Local-energy lower bounds in the triplet M = 0⁻ sector of charges −1, −1, +5/4 with masses 1, 1, 8 in a plane

Particles 1, 2 and 3 have charges −1, −1, +5/4 and masses 1, 1, 8, and move in a continuous plane, with 1/r potentials. The first two are identical, with spin ½. With ħ = 1,
H = p₁²/2 + p₂²/2 + p₃²/16 − 1.25/r₁ − 1.25/r₂ + 1/r₁₂,
where r₁ and r₂ are measured from particle 3 and p₃ = −p₁ − p₂.
The triplet M = 0⁻ sector has angular momentum 0, odd parity under reflection and antisymmetry in the positions of 1 and 2. It has no s orbitals, so its continuum starts at E∞ = −0.30864197…, the 2p energy of the pair (1, 3), whose reduced mass is 8/9. Bound the bottom E₁ of its spectrum from below without knowing any higher level, with gaps relative to the binding energy B = E∞ − E₁.

Bounds and the final range are rounded outwards (lower ends down, upper ends up). Gaps come from the printed numbers.

Barta's inequality. Every function of the sector is A times a function of r₁, r₂, r₁₂, with A = x₁y₂ − y₁x₂. Take φ = N exp(−S) with N = A, which needn't be normalizable. Writing ψ = φf gives ⟨H⟩ = ∫ |φ|² Σᵢ|∇ᵢf|²/(2mᵢ) + ⟨Hφ/φ⟩, so E₁ is at least the infimum of the local energy Hφ/φ = V + Σᵢ(ΔᵢS − |∇ᵢS|² + 2∇ᵢS·∇ᵢN/N)/(2mᵢ), as the kinetic energy annihilates N. The poles of the potential V cancel if S's slope in each distance is exactly that pair's reduced mass times its attraction, divided by ½ (in a plane) plus the order of N's zero where that pair meets, here (8/9) × 1.25/1.5 and −0.5 × 1/1.5. That gives S₀ = (20/27)r₁ + (20/27)r₂ − (1/3)r₁₂ and, with θᵢ the angle at particle i,
Hφ/φ = −59/81 + (20/81) cos θ₁ + (20/81) cos θ₂ − (50/729) cos θ₃.
This is least on a straight line, since a stationary triangle would need all three cosines' coefficients to share a strict sign. With particle 1, 2 or 3 in the middle it is −581/729, −581/729 or −121/729, so E₁ ≥ −581/729. Dropping the repulsion and p₃² gives −25/36, which is better. From above, 154 Hylleraas terms give E₁ ≤ −0.357267, which sets the scale B ≈ 0.04863.

Cubic corrections. Take S = S₀ + P/(ℓ² + r₁² + r₂²) with ℓ = 4, where the cubic P leaves those slopes unchanged wherever two particles meet. Hφ/φ is concave in P, so the best P solves a convex problem. Its terms were dropped one at a time, always the one least missed on a sample of triangles. The table admits them in the reverse order, and gives the best bound so far:
term added | E₁ ≥ | gap/B
(r₁ + r₂)(r₁r₂ − r₁₂²) | −581/729 | 9.0
r₁₂² | −0.657 | 6.2
(r₁³ + r₂³) | −0.542 | 3.8
r₁₂³ | −0.54 | 3.8
[r₁r₂(r₁ + r₂ − r₁₂) + r₁₂(r₁² + r₂²)/2] | −0.472 | 2.4
(r₁² + r₂²) | −0.4483 | 1.9
With all the terms, ℓ = 0.8 gives −0.49, ℓ = 2 gives −0.469 and ℓ = 10 gives −0.481.

Certificates. Clearing denominators turns Hφ/φ − E into a polynomial of degree 11, and its Bernstein coefficients are checked to be nonnegative on boxes of size and shape that cover all triangles, however large. With P's coefficients rounded, which can cost a little,
P = 0.75r₁₂² − 0.16(r₁ + r₂)(r₁r₂ − r₁₂²) proves E₁ ≥ −0.658;
P = 0.77r₁₂² − 0.23(r₁³ + r₂³) − 0.08(r₁ + r₂)(r₁r₂ − r₁₂²) proves E₁ ≥ −0.542;
P = 1.1(r₁² + r₂²) + 0.39r₁₂² − 0.45(r₁³ + r₂³) − 0.15r₁₂³ − 0.27(r₁ + r₂)(r₁r₂ − r₁₂²) + 0.28[r₁r₂(r₁ + r₂ − r₁₂) + r₁₂(r₁² + r₂²)/2] proves E₁ ≥ −0.4505. On a few triangles, the local energy of S₀ compares as follows with that for the last P, whose three parts use the unrounded slopes:
r₁, r₂, r₁₂ | Hφ/φ for S₀ | S's three slopes | V | terms linear in S | quadratic term | Hφ/φ
1, 2, 1 | −0.797 | 0.772, 0.697, −0.234 | −0.87500 | 1.18685 | −0.74847 | −0.43662
1, 2, 2 | −0.468 | 0.785, 0.725, −0.184 | −1.375 | 1.630 | −0.541 | −0.286
1, 5, 4 | −0.797 | 0.761, 0.390, −0.0686 | −1.250 | 1.338 | −0.479 | −0.391
2, 3, 4 | −0.325 | 0.740, 0.617, −0.0968 | −0.7917 | 0.7986 | −0.4154 | −0.4085
2, 10, 10 | −0.469 | 0.792, 0.262, −0.0287 | −0.650 | 0.693 | −0.385 | −0.342
6, 8, 10 | −0.383 | 0.579, 0.367, 0.00253 | −0.265 | 0.177 | −0.266 | −0.354

What holds the cubic bound down at ℓ = 4. The dual optimum (uncertified) is a distribution over the triangles where Hφ/φ is least, here with r₁ ≤ r₂. Each row merges nearby triangles and shows the heaviest:
weight | r₁, r₂, r₁₂
63% | 3.26, 3.26, 5.29
17% | infinitely large, as 1.00 : 1.00 : ≈ 0 (flat)
10% | ≈ 0, 3.42, 3.42 (flat)
8% | 1.59, 1.86, 0.27 (flat)
2% | infinitely large, as ≈ 0 : 1.00 : 1.00 (flat)
< 1% | all others

Higher degrees. Take S = S₀ + P/(ℓ² + r₁² + r₂²)ⁿ, with P of degree 2n + 1 and ℓ from a coarse scan:
n | coefficients | ℓ | E₁ ≥ | gap/B | seconds
1 | 6 | 4 | −0.4483 | 1.9 | 0.2
2 | 23 | 4 | −0.3734 | 0.33 | 1
3 | 55 | 4 | −0.36015 | 0.059 | 5
4 | 106 | 4 | −0.357772 | 0.010 | 40
So −0.357772 ≤ E₁ ≤ −0.357267. The binding energy lies between 0.048625 and 0.049131.